Local-energy lower bounds in the M = 0⁺ sector of charges −2, −1, +3 with masses 2, 1, 1 in a plane

Particles 1, 2 and 3 have charges −2, −1, +3 and masses 2, 1, 1, and move in a continuous plane, with 1/r potentials. With ħ = 1,
H = p₁²/4 + p₂²/2 + p₃²/2 − 6/r₁ − 3/r₂ + 2/r₁₂,
where r₁ and r₂ are measured from particle 3 and p₃ = −p₁ − p₂.
The M = 0⁺ sector has angular momentum 0 and even parity under reflection. Its continuum starts at E∞ = −48, the 1s energy of the pair (1, 3), whose reduced mass is 2/3. Bound the bottom E₁ of its spectrum from below without knowing any higher level, with gaps relative to the binding energy B = E∞ − E₁.

Bounds and the final range are rounded outwards (lower ends down, upper ends up). Gaps come from the printed numbers.

Barta's inequality. Take φ = exp(−S), which needn't be normalizable. Writing ψ = φf gives ⟨H⟩ = ∫ |φ|² Σᵢ|∇ᵢf|²/(2mᵢ) + ⟨Hφ/φ⟩, so E₁ is at least the infimum of the local energy Hφ/φ = V + Σᵢ(ΔᵢS − |∇ᵢS|²)/(2mᵢ). The poles of the potential V cancel if S's slope in each distance is exactly that pair's reduced mass times its attraction, divided by ½ (in a plane), here (2/3) × 6/0.5, 0.5 × 3/0.5 and −(2/3) × 2/0.5. That gives S₀ = 8r₁ + 3r₂ − (8/3)r₁₂ and, with θᵢ the angle at particle i,
Hφ/φ = −187/3 + (32/3) cos θ₁ + 8 cos θ₂ − 24 cos θ₃.
This is least on a straight line, since a stationary triangle would need all three cosines' coefficients to share a strict sign. With particle 1, 2 or 3 in the middle it is −89, −251/3 or −59/3, so E₁ ≥ −89. Dropping the repulsion and p₃² gives −162, which is worse. From above, 140 Hylleraas terms give E₁ ≤ −49.768, which sets the scale B ≈ 1.768.

Cubic corrections. Take S = S₀ + P/(ℓ² + r₁² + r₂²) with ℓ = 0.3, where the cubic P leaves those slopes unchanged wherever two particles meet. Hφ/φ is concave in P, so the best P solves a convex problem. Its terms were dropped one at a time, always the one least missed on a sample of triangles. The table admits them in the reverse order, and gives the best bound so far:
term added | E₁ ≥ | gap/B
r₁₂² | −89 | 22
r₂(r₁² − r₁₂²) | −83.8 | 19
r₁³ | −69.7 | 11
r₂³ | −68.5 | 11
[r₁r₂(r₁ + r₂ − r₁₂) + r₁₂(r₁² + r₂²)/2] | −68.1 | 10
r₁₂³ | −67.7 | 10
r₁(r₂² − r₁₂²) | −63.6 | 7.8
r₁² | −63.4 | 7.7
r₂² | −62.6 | 7.3
r₁₂(r₁² − r₂²) | −62.6 | 7.3
With all the terms, ℓ = 0.04 gives −74.6, ℓ = 0.1 gives −68.2 and ℓ = 0.8 gives −68.7.

Certificates. Clearing denominators turns Hφ/φ − E into a polynomial of degree 11, and its Bernstein coefficients are checked to be nonnegative on boxes of size and shape that cover all triangles, however large. With P's coefficients rounded, which can cost a little,
P = 0.89r₁₂² − 1.9r₁³ − r₂(r₁² − r₁₂²) proves E₁ ≥ −69.8;
P = 0.229r₁² + 0.157r₂² + 0.835r₁₂² − 3.16r₁³ − 2.14r₂³ − 1.68r₁₂³ − 1.83r₁(r₂² − r₁₂²) − 2.82r₂(r₁² − r₁₂²) + 3.22[r₁r₂(r₁ + r₂ − r₁₂) + r₁₂(r₁² + r₂²)/2] proves E₁ ≥ −62.6. On a few triangles, the local energy of S₀ compares as follows with that for the last P, whose three parts use the unrounded slopes:
r₁, r₂, r₁₂ | Hφ/φ for S₀ | S's three slopes | V | terms linear in S | quadratic term | Hφ/φ
0.1, 0.2, 0.2 | −59 | 7.74, 2.33, 0.528 | −65 | 62 | −57 | −60
0.1, 0.5, 0.4 | −89 | 8.02, 0.468, 1.32 | −61.0 | 63.4 | −48.8 | −46.4
0.1, 0.5, 0.6 | −20 | 7.87, 0.516, 1.21 | −63 | 53 | −49 | −59
0.2, 0.1, 0.1 | −84 | 6.47, 3.22, −0.793 | −40 | 53 | −63 | −50
0.2, 0.3, 0.4 | −42 | 6.60, 1.83, 1.18 | −35 | 15 | −39 | −59
0.2, 1, 1 | −56 | 7.94, 0.268, 0.902 | −31 | 28 | −49 | −52
0.5, 0.2, 0.4 | −71 | 4.37, 3.60, 0.464 | −22 | 25 | −38 | −35
0.6, 0.8, 1 | −50 | 5.73, 1.80, 0.455 | −11.8 | 2.3 | −29.5 | −39.0

What holds the cubic bound down at ℓ = 0.3. The dual optimum (uncertified) is a distribution over the triangles where Hφ/φ is least. Each row merges nearby triangles and shows the heaviest:
weight | r₁, r₂, r₁₂
39% | 0.131, 0.317, 0.399
23% | 0.0936, 0.0936, ≈ 0 (flat)
15% | infinitely large, as 1.00 : 1.00 : ≈ 0 (flat)
11% | ≈ 0, 0.226, 0.226 (flat)
8% | infinitely large, as ≈ 0 : 1.00 : 1.00 (flat)
3% | 0.140, ≈ 0, 0.140 (flat)
1% | all others

Higher degrees. Take S = S₀ + P/(ℓ² + r₁² + r₂²)ⁿ, with P of degree 2n + 1 and ℓ from a coarse scan:
n | coefficients | ℓ | E₁ ≥ | gap/B | seconds
1 | 10 | 0.3 | −62.6 | 7.3 | 0.5
2 | 40 | 0.2 | −51.62 | 1.0 | 4
3 | 98 | 0.1 | −50.271 | 0.28 | 30
So −50.271 ≤ E₁ ≤ −49.768. The binding energy lies between 1.768 and 2.271.